The vorticity at which a superconducting ring nucleates in a uniform field

The linearized Ginzburg–Landau operator H = (−i∇ − A)² − 16r² acts on the continuum ring 1/2 < r < 1, with ∂ψ/∂r = 0 at r = 1/2 and ∂ψ/∂r = 0 at r = 1. The field is B = 2, in the hole too, plus a line of 2/3 flux quanta at the centre, so A_φ = (2/3)/r + r. Which angular factor e^(imφ) has the lowest level E, and what is E?

Bounds are rounded outwards (lower ones down, upper ones up). Gaps come from the printed numbers.

The enclosed flux is Φ = 2/3 + r² quanta, and sector m has the potential (m − Φ)²/r² − 16r². Since 11/12 ≤ Φ ≤ 5/3, any m < 0 or m > 2 has a higher potential everywhere than the nearer of those two, and can't be lowest. Put r = 1/2 + ½x and call the radial function f(x). For f > 0 obeying the boundary conditions, a sector's lowest level lies within the range of Hf/f (Barta). When its numerator and denominator are expanded in x^j(1 − x)^(n − j), with n the larger degree, Hf/f is a weighted mean of the ratios of their coefficients. Numerical solutions suggest separating the sectors at −9.6.

m = 1: Hf = [−(144 + 288x + 144x²)f″ − (144 + 144x)f′ − (143 + 588x + 834x² + 540x³ + 135x⁴)f]/(36 + 72x + 36x²), with f′(1) = 0 and f′(0) = 0.
  f = 11 + 8x² − 4x³ − x⁴, f′ = 16x − 12x² − 4x³,
  Hf/f = (−3877 − 9924x − 4558x² − 856x³ − 3358x⁴ − 396x⁵ + 1914x⁶ + 1080x⁷ + 135x⁸)/(396 + 792x + 684x² + 432x³ − 36x⁴ − 216x⁵ − 36x⁶).
The ratios are −3877/396 ≈ −9.79, −40940/3960 ≈ −10.34, −182582/17316 ≈ −10.54, −453720/43344 ≈ −10.47, −694738/67824 ≈ −10.24, −678000/67536 ≈ −10.04, −413312/41400 ≈ −9.98, −141824/14112 ≈ −10.05, −19840/2016 ≈ −9.84, all below −9.6.

m = 0: Hf = [−(144 + 288x + 144x²)f″ − (144 + 144x)f′ − (23 + 444x + 762x² + 540x³ + 135x⁴)f]/(36 + 72x + 36x²).
  f = 3 + 3x² − 2x³, f′ = 6x − 6x²,
  Hf/f = (−933 − 2196x + 237x² − 314x³ − 1803x⁴ − 96x⁵ + 675x⁶ + 270x⁷)/(108 + 216x + 216x² + 144x³ − 36x⁴ − 72x⁵).
The ratios are −933/108 ≈ −8.64, −8727/972 ≈ −8.98, −32532/3780 ≈ −8.61, −64724/8244 ≈ −7.85, −77264/10800 ≈ −7.15, −57552/8352 ≈ −6.89, −24704/3456 ≈ −7.15, −4160/576 ≈ −7.22, all above −9.6.

m = 2: Hf = [−(144 + 288x + 144x²)f″ − (144 + 144x)f′ + (25 − 732x − 906x² − 540x³ − 135x⁴)f]/(36 + 72x + 36x²).
  f = 11 + 13x² − 11x³ + 3x⁴ − x⁵, f′ = 26x − 33x² + 12x³ − 5x⁴,
  Hf/f = (−3469 − 9780x + 1447x² − 10691x³ − 5568x⁴ + 4325x⁵ + 2199x⁶ + 771x⁷ + 135x⁸ + 135x⁹)/(396 + 792x + 864x² + 540x³ − 216x⁴ − 216x⁵ + 36x⁶ − 36x⁷).
The ratios are −3469/396 ≈ −8.760, −41001/4356 ≈ −9.413, −201677/21456 ≈ −9.400, −565798/62028 ≈ −9.122, −1024101/115416 ≈ −8.873, −1254929/142380 ≈ −8.814, −1038432/115668 ≈ −8.978, −551064/59292 ≈ −9.294, −165744/17280 ≈ −9.592, −20496/2160 ≈ −9.489, all above −9.6.

So the ground state has m = 1. Polynomials fitted to flatten Hf/f about the numerical energies, checked exactly, for it and for m = 2, which lies about 0.863 higher:
degree | E ≥ | E ≤ | m = 2 level ≥ | ≤ | E's gap/splitting | seconds
3 | −10.59 | −9.81 | −9.7 | −8.5 | 0.90 | 0.009
4 | −10.27 | −9.90 | −9.65 | −8.77 | 0.43 | 0.01
6 | −10.0970 | −10.0925 | −9.253 | −9.208 | 0.0052 | 0.01
8 | −10.09511 | −10.09449 | −9.2331 | −9.2300 | 7.2e-4 | 0.02
11 | −10.0948039 | −10.0947999 | −9.231589 | −9.231559 | 4.6e-6 | 0.03

The candidate sectors' lowest levels are about −7.517 (m = 0), −10.095 (m = 1) and −9.232 (m = 2).

The lowest sector as B is scaled, with the flux line fixed:
factor | m | lower | upper
0.3 | 1 | −10.2280 | −10.2279
0.55 | 1 | −10.2544 | −10.2543
0.85 | 1 | −10.1776 | −10.1775
1 | 1 | −10.0949 | −10.0947
1.1 | 1 | −10.0233 | −10.0232
So E is lower at factor 0.55 than at 0.3, although the field is stronger.